Diamagnetism and the Landau bound combined

(a) A particle in the plane has H = Π² + V, where Π = p − A and ħ = 2m = 1. The field curl A is B = r²/2 + 1, and V = r⁴/2. Enclose its lowest energy E₀ over all angular momenta.
(b) As in (a), with B = 2r² + 1.
(c) As in (a), with B = 3r² + 1.

Bounds are rounded outwards (lower ones down, upper ones up). Gaps and percentages come from the rounded numbers as printed.

(a) As [Π₁, Π₂] = iB, Π² − B is a square. By the diamagnetic inequality also Π² ≥ div W − W² for any radial field W, with div W = W′ + W/r. Mixing them in shares θ and 1 − θ gives H ≥ U = V + θB + (1 − θ)(div W − W²).

θ = 1 has U = r⁴/2 + r²/2 + 1, and so E₀ ≥ 1.

θ = 0 with W = r²/4 + 7r/8 has
  U = r⁴/2 + (−r⁴/16 − 7r³/16 − 49r²/64 + 3r/4 + 7/4) = 7r⁴/16 − 7r³/16 − 49r²/64 + 3r/4 + 7/4
  U − 42/25 = 7r⁴/16 − 7r³/16 − 49r²/64 + 3r/4 + 7/100 = (r − 6/5)²(7r²/16 + 65r/108 + 7/144) + 23r³/2160 + r²/4800 ≥ 0
so E₀ ≥ 42/25 = 1.68.

θ = 1/3 with W = r²/4 + 9r/8 has
  U = r⁴/2 + (1/3)(r²/2 + 1) + (2/3)(−r⁴/16 − 9r³/16 − 81r²/64 + 3r/4 + 9/4) = 11r⁴/24 − 3r³/8 − 65r²/96 + r/2 + 11/6
  U − 17/10 = 11r⁴/24 − 3r³/8 − 65r²/96 + r/2 + 2/15 = r(r − 11/10)²(11r/24 + 19/30) + (97/600)(r − 5/6)² + 7r/2250 + 91/4320 ≥ 0
so E₀ ≥ 17/10 = 1.7.

Upper bound. Take A azimuthal, of size r³/8 + r/2. Radial states see the potential r⁶/64 + 5r⁴/8 + r²/4. The state ψ = e^(−ar²/2) has ⟨rⁿ⁺²⟩/⟨rⁿ⟩ = (n + 2)/(2a), and kinetic energy a. So ⟨H⟩ = a + 3/(32a³) + 5/(4a²) + 1/(4a), which has a minimum near a = 1.45, and a = 3/2 gives E₀ ≤ 3/2 + 1/36 + 5/9 + 1/6 = 9/4 = 2.25.

So 1.70 ≤ E₀ ≤ 2.25, a gap of 31% of ⟨Π²⟩ (1.75). Numerically (uncertified) E₀ ≈ 2.219. On the same scale the lower bounds 1.00, 1.68 and 1.70 miss it by 70%, 31% and 30%, and the upper by 1.8%.

(b) θ = 1 has U = r⁴/2 + 2r² + 1, and so E₀ ≥ 1.

θ = 0 with W = r²/3 + 5r/6 has
  U = r⁴/2 + (−r⁴/9 − 5r³/9 − 25r²/36 + r + 5/3) = 7r⁴/18 − 5r³/9 − 25r²/36 + r + 5/3
  U − 5/3 = 7r⁴/18 − 5r³/9 − 25r²/36 + r = r(r − 4/3)²(7r/18 + 575/3456) + (121/384)r(r − 148/99)² ≥ 0
so E₀ ≥ 5/3 > 1.666.

θ = 1/2 with W = r²/6 + 5r/3 has
  U = r⁴/2 + (1/2)(2r² + 1) + (1/2)(−r⁴/36 − 5r³/9 − 25r²/9 + r/2 + 10/3) = 35r⁴/72 − 5r³/18 − 7r²/18 + r/4 + 13/6
  U − 13/6 = 35r⁴/72 − 5r³/18 − 7r²/18 + r/4 = r(r − 3/4)²(35r/72 + 4/9) + r³/144 + 5r²/1152 ≥ 0
so E₀ ≥ 13/6 > 2.166.

Upper bound. Take A azimuthal, of size r³/2 + r/2. Radial states see the potential r⁶/4 + r⁴ + r²/4. Take ψ = (1 + r²)φ with φ = e^(−3r²/2), so that ψ′/φ = −3r³ − r. Averaging over the normalized φ², ⟨rⁿ⁺²⟩/⟨rⁿ⟩ = (n + 2)/6, so ⟨r²⟩ = 1/3, ⟨r⁴⟩ = 2/9, ⟨r⁶⟩ = 2/9, ⟨r⁸⟩ = 8/27 and ⟨r¹⁰⟩ = 40/81. Then
  norm = ⟨r⁴ + 2r² + 1⟩ = 2/9 + 2/3 + 1 = 17/9
  kinetic = ⟨9r⁶ + 6r⁴ + r²⟩ = 2 + 4/3 + 1/3 = 11/3
  potential = ⟨r¹⁰/4 + 3r⁸/2 + 5r⁶/2 + 3r⁴/2 + r²/4⟩ = 10/81 + 4/9 + 5/9 + 1/3 + 1/12 = 499/324
and E₀ ≤ (11/3 + 499/324)/(17/9) = 1687/612 < 2.757.

So 2.166 ≤ E₀ ≤ 2.757, a gap of 24% of ⟨Π²⟩ (2.46). Numerically (uncertified) E₀ ≈ 2.7430. On the same scale the lower bounds 1.000, 1.666 and 2.166 miss it by 71%, 44% and 23%, and the upper by 0.57%.

(c) θ = 1 has U = r⁴/2 + 3r² + 1, and so E₀ ≥ 1.

θ = 0 with W = 3r²/10 + 4r/5 has
  U = r⁴/2 + (−9r⁴/100 − 12r³/25 − 16r²/25 + 9r/10 + 8/5) = 41r⁴/100 − 12r³/25 − 16r²/25 + 9r/10 + 8/5
  U − 8/5 = 41r⁴/100 − 12r³/25 − 16r²/25 + 9r/10 = (41/100)r²(r − 3/2)² + (3/4)r(r − 25/24)² + 331r/3840 ≥ 0
so E₀ ≥ 8/5 = 1.6.

θ = 1/2 with W = 2r has
  U = r⁴/2 + (1/2)(3r² + 1) + (1/2)(4 − 4r²) = r⁴/2 − r²/2 + 5/2
  U − 19/8 = r⁴/2 − r²/2 + 1/8 = (1/2)(r² − 1/2)² ≥ 0
so E₀ ≥ 19/8 = 2.375.

Upper bound. Take A azimuthal, of size 3r³/4 + r/2. Radial states see the potential 9r⁶/16 + 5r⁴/4 + r²/4. Take ψ = (1 + 2r²/3)φ with φ = e^(−3r²/2), so that ψ′/φ = −2r³ − 5r/3. Averaging over the normalized φ², ⟨rⁿ⁺²⟩/⟨rⁿ⟩ = (n + 2)/6, so ⟨r²⟩ = 1/3, ⟨r⁴⟩ = 2/9, ⟨r⁶⟩ = 2/9, ⟨r⁸⟩ = 8/27 and ⟨r¹⁰⟩ = 40/81. Then
  norm = ⟨4r⁴/9 + 4r²/3 + 1⟩ = 8/81 + 4/9 + 1 = 125/81
  kinetic = ⟨4r⁶ + 20r⁴/3 + 25r²/9⟩ = 8/9 + 40/27 + 25/27 = 89/27
  potential = ⟨r¹⁰/4 + 47r⁸/36 + 337r⁶/144 + 19r⁴/12 + r²/4⟩ = 10/81 + 94/243 + 337/648 + 19/54 + 1/12 = 2849/1944
and E₀ ≤ (89/27 + 2849/1944)/(125/81) = 9257/3000 < 3.086.

So 2.375 ≤ E₀ ≤ 3.086, a gap of 25% of ⟨Π²⟩ (2.85). Numerically (uncertified) E₀ ≈ 3.0650. On the same scale the lower bounds 1.000, 1.600 and 2.375 miss it by 72%, 51% and 24%, and the upper by 0.74%.